Stretching zero-point energy of 1,1,2-trichloro-1-fluoroethane

Consider the 7 bonds of 1,1,2-trichloro-1-fluoroethane (SMILES FC(Cl)(Cl)CCl), with the dihedral F–C–C–Cl near 60°, leaving out all other motion: 1 is C–Cl (1.805 Å, a = 1.71 Å⁻¹); 2 is C–C (1.526 Å, a = 1.8 Å⁻¹); 3 is C–Cl (1.789 Å, a = 1.66 Å⁻¹); 4 is C–F (1.342 Å, a = 2.13 Å⁻¹); 5 is C–Cl (1.788 Å, a = 1.72 Å⁻¹); 6 is C–H (1.098 Å, a = 1.94 Å⁻¹); 7 is C–H (1.096 Å, a = 1.93 Å⁻¹). With Δrᵢ a bond's extension and aᵢ its Morse parameter, let xᵢ = aᵢΔrᵢ ∈ ℝ, pᵢ = −i∂/∂xᵢ and yᵢ = 1 − exp(−xᵢ). Wilson's kinetic matrix and B3LYP/def2-SVP force constants, rounded and without couplings under 0.4%, give symmetric matrices g and f. In cm⁻¹, H = p·gp + y·fy, with

p·gp = 5.52p₁² + 9.1p₂² + 5.2p₃² + 10.4p₄² + 5.58p₅² + 68.2p₆² + 67.5p₇² − 2.6p₁p₂ − 3.2(p₁p₄ + p₂p₃) − 2.8(p₁p₅ + p₃p₆) − 3.8p₂p₄ − 3.3(p₂p₅ + p₂p₇ + p₄p₅) − 3p₂p₆ − 2.9p₃p₇ − 3.6p₆p₇,
y·fy = 24900y₁² + 34100y₂² + 31100y₃² + 34400y₄² + 26400y₅² + 36200y₆² + 37000y₇² + 4100y₁y₂ + 590y₁y₃ + 8400(y₁y₄ + y₄y₅) + 7500y₁y₅ + 4400y₂y₃ + 4900y₂y₄ + 4300y₂y₅ + 500y₂y₆ + 330y₃y₄ + 390y₃y₅ + 1000(y₃y₆ + y₃y₇).

Bound its lowest eigenvalue E. All claims are about this model, not about experiment.

Bounds, including any figure marked "at least", are rounded outwards (lower ones down, upper ones up); within lower bounds, ε and d·η/2 are rounded up, and the bonds' energies down. The percentages below come from the printed numbers.

Uncoupled, each bond would be a Morse oscillator with energy √(gᵢᵢfᵢᵢ) − gᵢᵢ/4, in all 369.360 + 554.780 + 400.844 + 595.530 + 382.417 + 1554.204 + 1563.473 = 5420.608. Since |2gᵢⱼpᵢpⱼ| ≤ ε(gᵢᵢpᵢ² + gⱼⱼpⱼ²) for ε = |gᵢⱼ|/√(gᵢᵢgⱼⱼ), and likewise for f, paying for the cross terms leaves the shares (0.351, 0.027, 0.614, 0.375, 0.298, 0.837, 0.828) of the gᵢᵢ and (0.627, 0.709, 0.878, 0.638, 0.634, 0.977, 0.985) of the fᵢᵢ. So E ≥ 173.43 + 77.01 + 294.46 + 291.58 + 166.41 + 1406.6 + 1413.23 = 3822.72, and with one quantum in bond 2 the next level is at least 3976.37.

Completing a square with any vector field F(x) gives p·gp ≥ div F − F·g⁻¹F. Take F = N(y − η) for a matrix N with diagonal d, so that div F = Σdᵢ(1 − yᵢ), and put η = f⁻¹d/2. What remains is a quadratic form, and

E ≥ tr N − d·η/2 whenever f − Nᵀg⁻¹N ⪰ 0.

For N = diag(230.1, 283.7, 280, 416.4, 226.3, 1473.2, 1473.6) that matrix has the pivots 12000, 20900, 14200, 10700, 11400, 2690, 9.94, and E ≥ 4383.3 − 32.24. The choice N = √(gf) makes the matrix vanish. Its trace is half the sum of the harmonic frequencies 559.5, 769.4, 785.3, 1076.0, 1221.6, 3109.3, 3194.2, which before their rounding is at least 5357.65. It has d = (344.90, 534.33, 393.00, 579.64, 355.62, 1570.55, 1579.62) and η = (0.00452, 0.00630, 0.00508, 0.00686, 0.00445, 0.0216, 0.0213), whose unrounded values give d·η/2 ≤ 40.00.

From above, take the product of exp(−bᵢ(1 − mᵢ)xᵢ + bᵢyᵢ), with b = (67.16, 61.21, 77.34, 57.51, 68.78, 23.04, 23.41) and means ⟨y⟩ = m = (0.00493, 0.00657, 0.0052, 0.007, 0.00488, 0.0216, 0.0213). Its energy is 2691.03 (kinetic) + 2691.21 (variances) + 40.64 (m·fm). Ritz's method multiplies it by polynomials in y. Each distance below is to the best opposite bound, 5317.65 or 5318.05, relative to the anharmonic correction 40.00.

method | bound | distance | time
N diagonal | ≥ 4351.06 | 2420% | 40 ms
N on bonds that meet (31 entries) | ≥ 5305.3 | 32% | 50 ms
N full (49 entries) | ≥ 5317.65 | 1.0% | 20 ms
degree 0 (1 function) | ≤ 5422.9 | 263% | 30 ms
degree 2 (36 functions) | ≤ 5331.4 | 34% | 50 ms
degree 4 (330 functions) | ≤ 5320.0 | 5.9% | 70 ms
degree 6 (1716 functions) | ≤ 5318.31 | 1.7% | 100 ms
degree 8 (6435 functions) | ≤ 5318.05 | 1.0% | 400 ms

Temple's inequality cannot start, since 3976.37 is 1340 below the trial energy. So 5317.65 ≤ E ≤ 5318.05 for 1,1,2-trichloro-1-fluoroethane, and the uncoupled value is too high by at least 100.

Forcing some entries of N to zero, and maximizing its trace again, shows what the 5 kinds of pair with the largest |NᵢⱼNⱼᵢ| are worth; the loss is the fall in the lower bound. Couplings are relative to the geometric mean of the diagonal, and the correlation of the y's is the Ritz state's.

pairs | bonds | in g | in f | correlation | loss
(2,5) | C–C, C–Cl | −0.232 | 0.072 | −0.153 | 92
(2,4) | C–C, C–F | −0.195 | 0.072 | −0.128 | 82
(1,2) | C–Cl, C–C | −0.183 | 0.070 | −0.127 | 71
(2,3) | C–C, C–Cl | −0.233 | 0.068 | −0.155 | 74
(1,5) | C–Cl, C–Cl | −0.252 | 0.146 | −0.207 | 68

For other masses, recalculate the full N, and the Ritz value at degree 8 with b and m adapted to the new g. A deuteron on bond 6 makes g₆₆ = 36.75 and 4905.65 ≤ E ≤ 4906.05. A deuteron on bond 7 makes g₇₇ = 36.37 and 4902.93 ≤ E ≤ 4903.33. In this model deuterium therefore prefers bond 7 (C–H), by at least 2.3 cm⁻¹.

Gaps and ratios use the printed bounds unless stated. Intermediate decimals and uncertified values are each rounded from full precision. The final lower bound is that of the full N, kept to eight decimals.